Cutting benzo[c]chrysene into fragments: lower bounds in the Hubbard model

The molecule is C₂₂H₁₄, with the SMILES c1ccc2c(c1)ccc1c2ccc2ccc3ccccc3c21. Its 22 carbons, numbered in that order, have one π orbital each, and the 26 bonds are 1–2–3–4–5–6, 7–8–…–22, 1–6, 4–10, 5–7, 9–22, 13–22 and 16–21. The Hamiltonian is H = −t Σ hᵢⱼ + U Σ nᵢ↑nᵢ↓, where hᵢⱼ = Σσ (c†ᵢσ cⱼσ + h.c.) hops along a bond. Here t = 1 and U = 12, so energies are in units of t.

We bound E₀, the lowest energy of this finite lattice model with 22 π electrons, using interacting pieces of at most six atoms.

Bounds are rounded outwards (lower ones down, upper ones up). Gaps and percentages come from the printed numbers.

From above, the best determinant found, which breaks spin symmetry with |n↑ − n↓| up to 0.97, gives −4.290 and a matrix-product state of bond dimension 300 gives E₀ ≤ −5.606, with a hopping energy of −11.0. For a lower bound, put xᵢ = nᵢ − 1 and qᵢ = xᵢ²/2. Since Σxᵢ = 0, the on-site terms equal 12Σqᵢ. If H is cut into pieces, E₀ is at least the sum of their lowest eigenvalues, each taken over all electron numbers N and spins S (Anderson's bound).

Start with the stars (an atom and its neighbours). Each term is shared equally among those of the 22 pieces that contain it. Like pieces share a row.

piece | how many | N, S | energy ≥
−(1/2)(h₁₂ + h₂₃) + 4(q₁ + q₂ + q₃) | 4 | 3, 1/2 | −0.3539
−(1/2)(h₁₆ + h₅₆) + 4(q₁ + q₆) + 3q₅ | 10 | 3, 1/2 | −0.3773
−(1/2)(h₃₄ + h₄₅ + h₄,₁₀) + 4q₃ + 3(q₄ + q₅ + q₁₀) | 4 | 4, 1 | −0.5769
−(1/2)(h₄₅ + h₅₆ + h₅₇) + 3(q₄ + q₅) + 4(q₆ + q₇) | 3 | 4, 1 | −0.5516
−(1/2)(h₉,₂₂ + h₁₃,₂₂ + h₂₁,₂₂) + 3(q₉ + q₁₃ + q₂₁ + q₂₂) | 1 | 4, 1 | −0.6017

So E₀ ≥ −4×0.3539 − 10×0.3773 − 4×0.5769 − 3×0.5516 − 0.6017 = −9.7527. The pieces' ground states disagree: ⟨h₃₄⟩ is 0.61 in {3, 4, 5, 10} but 0.79 in {2, 3, 4} (the trial state has 0.41), and ⟨q₂₂⟩ is 0.030 in {8, 9, 10, 22} but 0.076 in {9, 13, 21, 22} (the trial state has 0.024). Moving a little of a term to the piece where it contributes the higher energy raises the sum.

The next table tunes the shares, then adds a free-electron piece that spans the whole graph (its minimum is −Σ|one-electron levels|), and then lets overlapping pieces trade terms Sᵢ·Sⱼ, xᵢxⱼ and longer hops that cancel in the sum.

pieces | how many | atoms in each | equal | tuned | free piece | trades | gap/hopping energy | seconds
bonds | 26 | 2 | −18.27 | −18.03 | −17.69 | −17.69 | 110% | 3.7
stars | 22 | 3–4 | −9.76 | −7.07 | −7.07 | −7.04 | 13% | 13
connected triples | 38 | 3 | −10.93 | −8.61 | −8.61 | −8.57 | 27% | 19
hexagons | 5 | 6 | −7.95 | −7.84 | −7.84 | −7.84 | 20% | 9.5
connected sets of four | 65 | 4 | −10.46 | −6.75 | −6.75 | −6.52 | 8.3% | 170
bonds with all their neighbours | 26 | 4–6 | −9.12 | −6.41 | −6.41 | −6.22 | 5.6% | 110

For the bonds with all their neighbours, the three steps remove 77%, 0% and 5% of the equal shares' gap. The stars end above the hexagons, although the latter have up to six atoms.

Here is a whole certificate on the hexagons, with the shares from the column “tuned” rounded. A piece's slack is its mean in the trial state less its bound.

piece | copies | N, S | energy ≥ | slack
−(h₁₂ + h₁₆ + h₂₃ + h₃₄ + h₅₆) − 0.4h₄₅ + 12(q₁ + q₂ + q₃ + q₆) + 3.7q₄ + 5.7q₅ | 1 | 6, 0 | −1.517 | 0.253
−0.6h₄₅ − (h₄,₁₀ + h₅₇ + h₇₈ + h₈₉) − 0.5h₉,₁₀ + 8.3q₄ + 6.3q₅ + 12(q₇ + q₈) + 3.2q₉ + 7.8q₁₀ | 1 | 6, 0 | −1.612 | 0.583
−0.5(h₉,₁₀ + h₁₃,₂₂) − (h₉,₂₂ + h₁₀,₁₁ + h₁₁,₁₂ + h₁₂,₁₃) + 8.8q₉ + 4.2q₁₀ + 12(q₁₁ + q₁₂) + 6.1q₁₃ + 6.2q₂₂ | 1 | 6, 0 | −1.597 | 0.561
−(h₁₃,₁₄ + h₁₄,₁₅ + h₁₅,₁₆ + h₂₁,₂₂) − 0.5h₁₃,₂₂ − 0.6h₁₆,₂₁ + 5.9q₁₃ + 12(q₁₄ + q₁₅) + 6.2q₁₆ + 9.1q₂₁ + 5.8q₂₂ | 1 | 6, 0 | −1.574 | 0.576
−(h₁₆,₁₇ + h₁₇,₁₈ + h₁₈,₁₉ + h₁₉,₂₀ + h₂₀,₂₁) − 0.4h₁₆,₂₁ + 5.8q₁₆ + 12(q₁₇ + q₁₈ + q₁₉ + q₂₀) + 2.9q₂₁ | 1 | 6, 0 | −1.540 | 0.260

So E₀ ≥ −1.517 − 1.612 − 1.597 − 1.574 − 1.540 = −7.840. The slacks add up to 2.233, which is this certificate's gap up to rounding, and 26% of that lies in the piece on {4, 5, 7, 8, 9, 10}. The best entry in the table of all the cuts gives −6.22 ≤ E₀ ≤ −5.606.